Barta's bound for the XY model on a 13-site fragment of the body-centred cubic lattice

For 13 spins 1/2, H = Σ (SᵢˣSⱼˣ + SᵢʸSⱼʸ) over 18 bonds: 1–3, 1–4, 2–3, 2–4, 2–5, 3–7, 4–6, 4–7, 5–7, 7–9, 7–10, 7–11, 8–10, 9–12, 10–12, 10–13, 11–12, 11–13. Bound the lowest energy E with total Sᶻ = 1/2, and the step from E to the lowest energy with Sᶻ = 3/2.

Bounds are rounded outwards (lower ones down, upper ones up) unless marked “about”, and the stars' minima are rounded down. Errors and the step's range come from the printed bounds.

Rotating the sublattice {3,4,5,9,10,11} by π about z (Marshall) makes every exchange element −1/2, so E ≥ min Hψ/ψ for any ψ > 0 on the 1716 configurations with 6 spins down. If a counts antiparallel bonds, ψ = 1 has Hψ/ψ = −0.5a. As a is at most 18 and averages 18×2×6×7/(13×12) = 126/13, −9 ≤ E ≤ −4.846.

Take ψ = tᵃ with t = 1.11. Exchanging an antiparallel bond's spins adds −½t^(the change in a) to the diagonal energy. The worst configuration at each a:
a | configurations | down spins of the worst | Hψ/ψ
18 | 1 | {3,4,5,9,10,11} | −½(6t⁻³ + 4t⁻⁴ + 2t⁻⁵ + 2t⁻⁶ + 2t⁻⁷ + 2t⁻⁸) ≥ −5.555
17 | 2 | {1,2,6,7,12,13} | −½(t⁻² + 6t⁻³ + 3t⁻⁴ + t⁻⁵ + 3t⁻⁶ + 2t⁻⁷ + t⁻⁸) ≥ −5.385
16 | 2 | {1,2,6,7,8,12} | −½(t⁻¹ + t⁻² + 5t⁻³ + 2t⁻⁴ + 2t⁻⁵ + 3t⁻⁶ + t⁻⁷ + t⁻⁸) ≥ −5.197
15 | 18 | {1,2,6,9,10,11} | −½(1 + 4t⁻¹ + 3t⁻² + 4t⁻³ + 2t⁻⁴ + t⁻⁵) ≥ −5.938
14 | 40 | {2,3,6,9,10,11} | −½(4t + t⁻¹ + t⁻² + 4t⁻³ + 3t⁻⁴ + t⁻⁵) ≥ −5.824
13 | 62 | {1,2,7,9,10,13} | −½(4t + t⁻¹ + 3t⁻² + 4t⁻³ + t⁻⁴) ≥ −5.680
12 | 121 | {2,4,7,9,10,11} | −½(t³ + 2t² + t + 1 + 4t⁻¹ + 2t⁻² + t⁻³) ≥ −5.950
11 | 262 | {2,4,7,8,9,11} | −½(2t² + 5t + 3 + t⁻¹) ≥ −5.958
10 | 386 | {1,2,4,10,12,13} | −½(2t⁴ + 6t + 2) ≥ −5.849
9 | 388 | {1,2,3,10,12,13} | −½(t⁵ + t⁴ + t² + 5t + 1) ≥ −5.493
8 | 263 | {1,2,3,11,12,13} | −½(2t⁵ + 2t² + 4t) ≥ −5.138
7 | 122 | {1,2,3,8,10,13} | −½(t⁵ + t⁴ + 2t³ + t² + 2t) ≥ −4.696
6 | 31 | {1,4,6,8,10,13} | −½(2t⁴ + 4t³) ≥ −4.254
5 | 12 | {1,2,3,4,6,13} | −½(t⁶ + t⁵ + t³ + t² + t) ≥ −3.633
4 | 4 | {1,2,3,4,6,8} | −½(t⁶ + t⁵ + 2t³) ≥ −3.146
3 | 2 | {1…6} | −½(t⁴ + t³ + t²) ≥ −2.059
So E ≥ −5.958. Raising t worsens the row a = 11, and lowering it a = 15. Numerically, those values of a hold 22% and 4.9% of the true state's weight.

For comparison, a star of d bonds with Sᶻ = m has its lowest level at −Δ/4 − ½√((d+1)²/4 + (Δ² − 1)m²) if |m| ≤ (d − 1)/2, where Δ = 0 is the zz coupling. Its polarized states, at Δd/4, lie higher. H is the sum of the stars of 2, 3 and 4 bonds around {3,4,5,9,10,11}, with the minima −½√(1.5² − 1×0.5²), −4/4 and −½√(2.5² − 1×0.5²), so E ≥ −2×0.708 − 2×1 − 2×1.225 = −5.866.

The eigenvector certifies −5.23595 ≤ E ≤ −5.23594. Barta's and Rayleigh's bounds, each optimized, with parameters counted after symmetry and errors relative to that upper end:
  tᵃ (1 parameter): −5.952 (14%) and −5.114 (2.3%)
  a factor per bond and site (15 parameters, 0.1 s): −5.564 (6.3%) and −5.174 (1.2%)
  + pairs at distance 2 (29 parameters, 0.2 s): −5.398 (3.1%) and −5.222 (0.27%)
  + all pairs (41 parameters, 0.3 s): −5.352 (2.2%) and −5.2336 (0.045%)
Rayleigh's best t is about 1.149, and at its unrounded value Barta's bound is about −6.2.

With 5 spins down, such functions give [−5.152, −5.0327]. So by them alone the step lies between −5.152 + 5.2336 = 0.0816 and −5.0327 + 5.352 = 0.3193. That sector's eigenvector certifies [−5.03542, −5.03541], and the two eigenvectors narrow the difference to [0.20052, 0.20054].